Do 4pπ and 6hσ cross in LiHe⁴⁺?

An electron in ℝ³ has H = −½Δ − 3/r_A − 2/r_B in atomic units, with A and B fixed R apart. In ξ = (r_A+r_B)/R and η = (r_B−r_A)/R, the level 4pπ has axial angular momentum m = 1, 2 nodes in ξ and no node in η, and 6hσ has m = 0, no node in ξ and 5 nodes in η (the names are those of the united atom). Are their energies E(R) ever equal?

Bounds are rounded outwards (lower ones down, upper ones up). The column "apart by at least" and the percentage come from the printed bounds.

4pπ starts from charge 5's 4p as −25/32 + (5/32)R². At large R, 4pπ becomes A's n = 4 parabolic state with n₁ = 2, n₂ = 0, at −9/32. There it is about −9/32 − 2/R + 8/R².
6hσ starts from charge 5's 6h as −25/72 − 0.001079R². The levels 1sσ, 2pσ, … differ only in η nodes and never cross. At large R the first 5 go to A's n = 1 to 3 and B's n = 1 to 2, so 6hσ ends at −9/32 on A, with n = 4 and parabolic numbers n₁ = 0, n₂ = 3. There it is about −9/32 − 2/R − 12/R².
These series put 4pπ lower at small R and 6hσ lower at large R.

With E = −2p²/R², 2r_Ar_B(H−E) is the sum of X = −∂(ξ²−1)∂ + m²/(ξ²−1) + p²(ξ²−1) − 5Rξ on ξ > 1 and Y = −∂(1−η²)∂ + m²/(1−η²) + p²(1−η²) − Rη on |η| < 1. 4pπ pairs X's third eigenvalue α with Y's lowest β, and 6hσ the lowest with the sixth. As α + β grows with p and vanishes at the level, a level is above a trial energy exactly when its α + β > 0 there. On Laguerre and Legendre series, X and Y are diagonal plus a sum of squares. Dropping the squares beyond a cut gives exact floors under α and β, and zeroing the coefficients beyond it gives ceilings.
At R = 6 and p = 2.8, 4pπ has α ≤ −9 and β ≤ 6, so α + β ≤ −3; 6hσ has α ≥ −33 and β ≥ 34, so α + β ≥ 1. So 4pπ < −2(2.8/6)² < 6hσ.
At R = 10 and p = 5, 4pπ has α ≥ −2 and β ≥ 10, so α + β ≥ 8; 6hσ has α ≤ −45 and β ≤ 44, so α + β ≤ −1. So 6hσ < −2(5/10)² < 4pπ.
Hence they cross between 6 and 10. At 10, cuts at N Laguerre and L Legendre terms give:
N | L | 6hσ | 4pπ | apart by at least | time
4 | 7 | [−0.613, −0.498] | [−0.424, −0.422] | 0.074 | 10 ms
4 | 9 | [−0.553, −0.534] | [−0.424, −0.422] | 0.11 | 10 ms

Bisecting [6, 10], with cuts that enclose each level to 1/30 of their difference before rounding:
R | 4pπ | 6hσ | lower | N, L (each the larger of the two levels')
8 | [−0.448, −0.447] | [−0.478, −0.477] | 6hσ | 5, 10
7 | [−0.464, −0.462] | [−0.438, −0.436] | 4pπ | 4, 10
7.5 | [−0.4548, −0.4547] | [−0.4573, −0.4572] | 6hσ | 5, 11
7.2 | [−0.460, −0.459] | [−0.446, −0.444] | 4pπ | 5, 10
7.4 | [−0.4564, −0.4563] | [−0.4532, −0.4530] | 4pπ | 5, 11
7.45 | [−0.45553, −0.45551] | [−0.45518, −0.45516] | 4pπ | 5, 11
7.48 | [−0.4551, −0.4550] | [−0.4565, −0.4564] | 6hσ | 5, 11
7.46 | [−0.45537, −0.45536] | [−0.45559, −0.45558] | 6hσ | 5, 12
A crossing lies in [7.45, 7.46], a range of 0.13%. The product RE falls as R grows, by the virial theorem, so the energy there is between 7.46×(−0.45537)/7.45 ≥ −0.4560 and 7.45×(−0.45551)/7.46 ≤ −0.4548, using long cuts for 4pπ's floor at 7.46 and its ceiling at 7.45.

There, uncertified, 4pπ has kinetic energy 0.338, ⟨ξ⟩ = 1.83 and ⟨η⟩ = 0.69 in its eigenfunctions of X and Y, and 6hσ has 0.764, 1.37 and −0.05, so the slopes differ by 0.426/7.45 ≈ 0.057.

Since RE falls, on a stretch [x, y] the difference 4pπ − 6hσ is at least (y × 4pπ's floor at y − x × 6hσ's ceiling at x)/y:
on [14, 20], (14×0.529 − 20×0.365)/20 ≥ 0.00530;
on [11.5, 14], (11.5×0.54 − 14×0.4)/14 ≥ 0.0435;
on [10, 11.5], (10×0.53 − 11.5×0.41)/11.5 ≥ 0.0508.
That excludes a crossing from 10 to 20.